Two spinless fermions in a triple well, in one dimension

Two spinless fermions (ħ = m = 1) move in the continuum on the whole line, in the potential v(x) = −4/cosh²((x + 2.25)/0.75) − 3/cosh²((x + 0.25)/0.75) − 3.5/cosh²((x − 2.25)/0.75). They have the Gaussian repulsion w(r) = 4 exp(−4r²). E is the lowest level, and E′ the second level.

Bounds, including those on v, orbital energies and Onsager's cost, are rounded outwards (lower ones down, upper ones up). Tabulated gaps come from the printed numbers.

Cutting the line at ±7 with Neumann conditions can only lower E, and v ≥ −0.001 outside. With one or two particles out there, their repulsion dropped and the rest bounded as below, the energy is at least −2.673 − 0.001 = −2.674 or −2 × 0.001 = −0.002. So a lower bound for |x| < 7 holds on the whole line, up to −2.674.

Inside the cuts, orbitals 1 to 4 have energies of at least −2.67295, −2.18299, −1.86736, −0.59365. Dropping w gives E ≥ −2.67295 − 2.18299 = −4.85594.

Onsager: w is positive definite, so the two particles with countercharges 0.4, 0.2 and 0.3 at −2.25, −0.25 and 2.25 have energy ≥ 0, self-terms included. In place of their repulsion, v gains 0.4w(|x + 2.25|) + 0.2w(|x + 0.25|) + 0.3w(|x − 2.25|), at a cost of ½(2 + 0.4² + 0.2² + 0.3²)w(0) + 0.08w(2) + 0.06w(2.5) + 0.12w(4.5) ≤ 4.581. The new levels inside the cuts give E ≥ −1.890 − 1.544 − 4.581 = −8.015, worse than dropping w.

A preliminary trial state gives E ≤ −4.85. Bazley's inequality w ≥ P[P(w + c)⁻¹P]⁻¹P − c holds for any projection P and shift c > 0. If P keeps the orbital products with energy under the cutoff −4.85 + c, all others stay at or above −4.85, and a finite matrix gives the bound. For the orbitals (1,2) alone, ⟨w⟩ ≈ 0.026 − 0.023 ≈ 0.003 would become 1/1.426 − 0.7 ≈ 0.001 at c = 0.7. The cutoff −4.15 keeps (1,2) and (1,3), where 1/(w + 0.7) ≈ [[1.426, 0.010], [0.010, 1.379]]. From unrounded entries and orbital energies, H becomes [[−4.8546, −0.0053], [−0.0053, −4.5150]], which gives −4.855. The best trial state's main configurations in the first eight orbitals have these uncertified weights.
orbitals | energy | in that matrix's lowest state | in the best trial state
(1,2) | −2.67295 − 2.18299 = −4.85594 | 0.9998 | 0.9992
(1,3) | −2.67295 − 1.86736 = −4.54031 | 0.0002 | 0.0008
all others | – | under 0.0005 | under 0.0005

Rayleigh–Ritz with walls at ±7 gives upper bounds, and gaps are relative to w's effect, 0.00216.
c | cutoff | Neumann states | lower | upper | gap | time
0.7 | −4.15 | 2 | −4.8548 | −4.8534 | 65% | 30 ms
2 | −2.85 | 5 | −4.85421 | −4.85345 | 35% | 30 ms
3 | −1.85 | 15 | −4.85406 | −4.85356 | 23% | 30 ms
5 | 0.15 | 37 | −4.85392 | −4.85363 | 13% | 30 ms
10 | 5.15 | 116 | −4.853813 | −4.853719 | 4.4% | 40 ms
30 | 25.15 | 432 | −4.8537817 | −4.8537764 | 0.25% | 0.17 s
With fewer states, Neumann cuts at ±3 give −5.447 inside and −4.646 outside, and walls there give −4.283. Neumann cuts at ±4 give −4.869 inside and −2.828 outside, and walls there give −4.839. Altogether −4.8537817 ≤ E ≤ −4.8537764. Even without w, the enclosures of the orbital energies would leave a gap of 1.6×10⁻⁶.

The same method encloses the other states.
state | bound without w (inside the cuts) | main orbitals and weight | lower | upper | minus E
second level | −4.54031 | (1,3), over 99% | −4.493239 | −4.493163 | [0.3605374, 0.3606187]
third level | −4.05035 | (2,3), over 99% | −4.039849 | −4.039832 | [0.8139274, 0.8139497]

Other repulsions give:
w | E | E′ − E
0.4 exp(−4r²) | [−4.85565, −4.85564] | [0.32098, 0.32101]
exp(−4r²) | [−4.85527, −4.85526] | [0.32861, 0.32864]
2 exp(−4r²) | [−4.85470, −4.85469] | [0.34029, 0.34034]
6 exp(−4r²) | [−4.85307, −4.85305] | [0.37751, 0.37766]